Three lower bounds compared for a linear rotor in an axial field

(a) A linear rotor has H = L² + V with V = cos²θ + 10 cos⁴θ, in units of its rotational constant. E₀ is its lowest energy with L_z = 1. Bound E₀ by a solvable potential, by a factorization and by Temple's inequality.
(b) As in (a), with V = 2 cos²θ + 10 cos⁴θ.

Bounds are rounded outwards (lower ones down, upper ones up), and energy variances are rounded up. Gaps, percentages and ratios of misses come from the rounded numbers as printed.

(a) Writing ψ = f(θ) sin θ e^(iϕ) turns H into −∇² + V on f, where ∇²f = f″ + 3f′ cot θ, with weight sin³θ, and V gains the constant 2. With c = cos θ ∈ [−1, 1] and the constant 2 included, V = 10c⁴ + c² + 2.

Without V, level n is n(n + 3). Since
  V − 2 = 10c⁴ + c² ≥ 0
min–max gives E₀ ≥ 2.

For real W(θ), integrating ‖f′ + Wf‖² by parts gives H = A†A + U, with A = d/dθ + W and U = V + div W − W², where div W = W′ + 3W cot θ. As A†A ≥ 0, E₀ ≥ inf U, and a number lies under U if the difference can be written with no negative term. With W = (bc³ + ac) sin θ, U = b²c⁸ + (2ab − b²)c⁶ + (a² − 2ab + 7b + 10)c⁴ + (−a² + 5a − 3b + 1)c² + 2 − a, and inf U is largest near a = −0.829 and b = −1.34. For W = (−27c³/20 − 33c/40) sin θ,
  div W = −189c⁴/20 − 3c²/40 + 33/40 and W² = −729c⁸/400 − 81c⁶/200 + 99c⁴/64 + 1089c²/1600
  U = 729c⁸/400 + 81c⁶/200 − 319c⁴/320 + 391c²/1600 + 113/40
  U − 113/40 = (729/400)c⁴(c² − 1/3)² + (81/50)c²(c² − 3/8)² + c⁴/64 + 53c²/3200 ≥ 0
so E₀ ≥ 113/40 = 2.825.

Let E₁ be the next level in this sector. Without V, level n is n(n + 3). Since
  V − 2 = 10c⁴ + c² ≥ 0
min–max gives E₁ ≥ 4 + 2 = 6. If E₁ ≥ ρ, then (H − E₀)(H − ρ) ≥ 0, so a state of mean energy η < ρ and variance σ² gives Temple's bounds η − σ²/(ρ − η) ≤ E₀ ≤ η.

For f = 1 − c²/2, (H − 3)f = −5c⁶ + 19c⁴/2 − 7c²/2. Averaging over the normalized measure, ⟨cⁿ⁺²⟩/⟨cⁿ⟩ = (n + 1)/(n + 5) and odd moments vanish, so ⟨c²⟩ = 1/5, ⟨c⁴⟩ = 3/35, ⟨c⁶⟩ = 1/21, ⟨c⁸⟩ = 1/33, ⟨c¹⁰⟩ = 3/143 and ⟨c¹²⟩ = 1/65. Then
  ‖f‖² = ⟨c⁴/4 − c² + 1⟩ = 3/140 − 1/5 + 1 = 23/28
  (f, (H − 3)f) = ⟨5c⁸/2 − 39c⁶/4 + 45c⁴/4 − 7c²/2⟩ = 5/66 − 13/28 + 27/28 − 7/10 = −41/330
  ‖(H − 3)f‖² = ⟨25c¹² − 95c¹⁰ + 501c⁸/4 − 133c⁶/2 + 49c⁴/4⟩ = 5/13 − 285/143 + 167/44 − 19/6 + 21/20 = 151/2145
so η = 3 + (−41/330)/(23/28) = 10811/3795 and σ² = (151/2145)/(23/28) − (574/3795)² < 0.0629. Thus E₀ ≥ 10811/3795 − 0.0629/(6 − 10811/3795) > 2.8287.

So 2.8287 ≤ E₀ ≤ 2.8488, a gap of 0.71% of the height above the bottom of the well. Numerically (uncertified) E₀ ≈ 2.84643. On the same scale the lower bounds 2.0000, 2.8250 and 2.8287 miss it by 30%, 0.75% and 0.62%, and the upper by 0.083%. Here Temple's inequality comes 0.02143/0.01773 ≈ 1.2 times closer than the factorization.

(b) With c = cos θ ∈ [−1, 1] and the constant 2 included, V = 10c⁴ + 2c² + 2.

Without V, level n is n(n + 3). Since
  V − 2 = 10c⁴ + 2c² ≥ 0
min–max gives E₀ ≥ 2.

With W = (bc³ + ac) sin θ, U = b²c⁸ + (2ab − b²)c⁶ + (a² − 2ab + 7b + 10)c⁴ + (−a² + 5a − 3b + 2)c² + 2 − a, and inf U is largest near a = −0.976 and b = −1.35. For W = (−27c³/20 − 39c/40) sin θ,
  div W = −189c⁴/20 − 33c²/40 + 39/40 and W² = −729c⁸/400 − 81c⁶/100 + 2691c⁴/1600 + 1521c²/1600
  U = 729c⁸/400 + 81c⁶/100 − 1811c⁴/1600 + 359c²/1600 + 119/40
  U − 119/40 = c²(c² − 1/3)²(729c²/400 + 643/320) + c⁶/64 + c⁴/192 + c²/900 ≥ 0
so E₀ ≥ 119/40 = 2.975.

Without V, level n is n(n + 3). Since
  V − 2 = 10c⁴ + 2c² ≥ 0
min–max gives E₁ ≥ 4 + 2 = 6.

For f = 1 − 3c²/5, (H − 3)f = −6c⁶ + 44c⁴/5 − 17c²/5 + 1/5. Averaging over the normalized measure, ⟨cⁿ⁺²⟩/⟨cⁿ⟩ = (n + 1)/(n + 5) and odd moments vanish, so ⟨c²⟩ = 1/5, ⟨c⁴⟩ = 3/35, ⟨c⁶⟩ = 1/21, ⟨c⁸⟩ = 1/33, ⟨c¹⁰⟩ = 3/143 and ⟨c¹²⟩ = 1/65. Then
  ‖f‖² = ⟨9c⁴/25 − 6c²/5 + 1⟩ = 27/875 − 6/25 + 1 = 692/875
  (f, (H − 3)f) = ⟨18c⁸/5 − 282c⁶/25 + 271c⁴/25 − 88c²/25 + 1/5⟩ = 6/55 − 94/175 + 813/875 − 88/125 + 1/5 = −4/1375
  ‖(H − 3)f‖² = ⟨36c¹² − 528c¹⁰/5 + 2956c⁸/25 − 1556c⁶/25 + 377c⁴/25 − 34c²/25 + 1/25⟩ = 36/65 − 144/65 + 2956/825 − 1556/525 + 1131/875 − 34/125 + 1/25 = 2284/125125
so η = 3 + (−4/1375)/(692/875) = 5702/1903 and σ² = (2284/125125)/(692/875) − (7/1903)² < 0.0231. Thus E₀ ≥ 5702/1903 − 0.0231/(6 − 5702/1903) > 2.9886.

So 2.9886 ≤ E₀ ≤ 2.9964, a gap of 0.26% of the height above the bottom of the well. Numerically (uncertified) E₀ ≈ 2.99539. On the same scale the lower bounds 2.0000, 2.9750 and 2.9886 miss it by 33%, 0.68% and 0.23%, and the upper by 0.034%. Here Temple's inequality comes 0.02039/0.00679 ≈ 3.0 times closer than the factorization.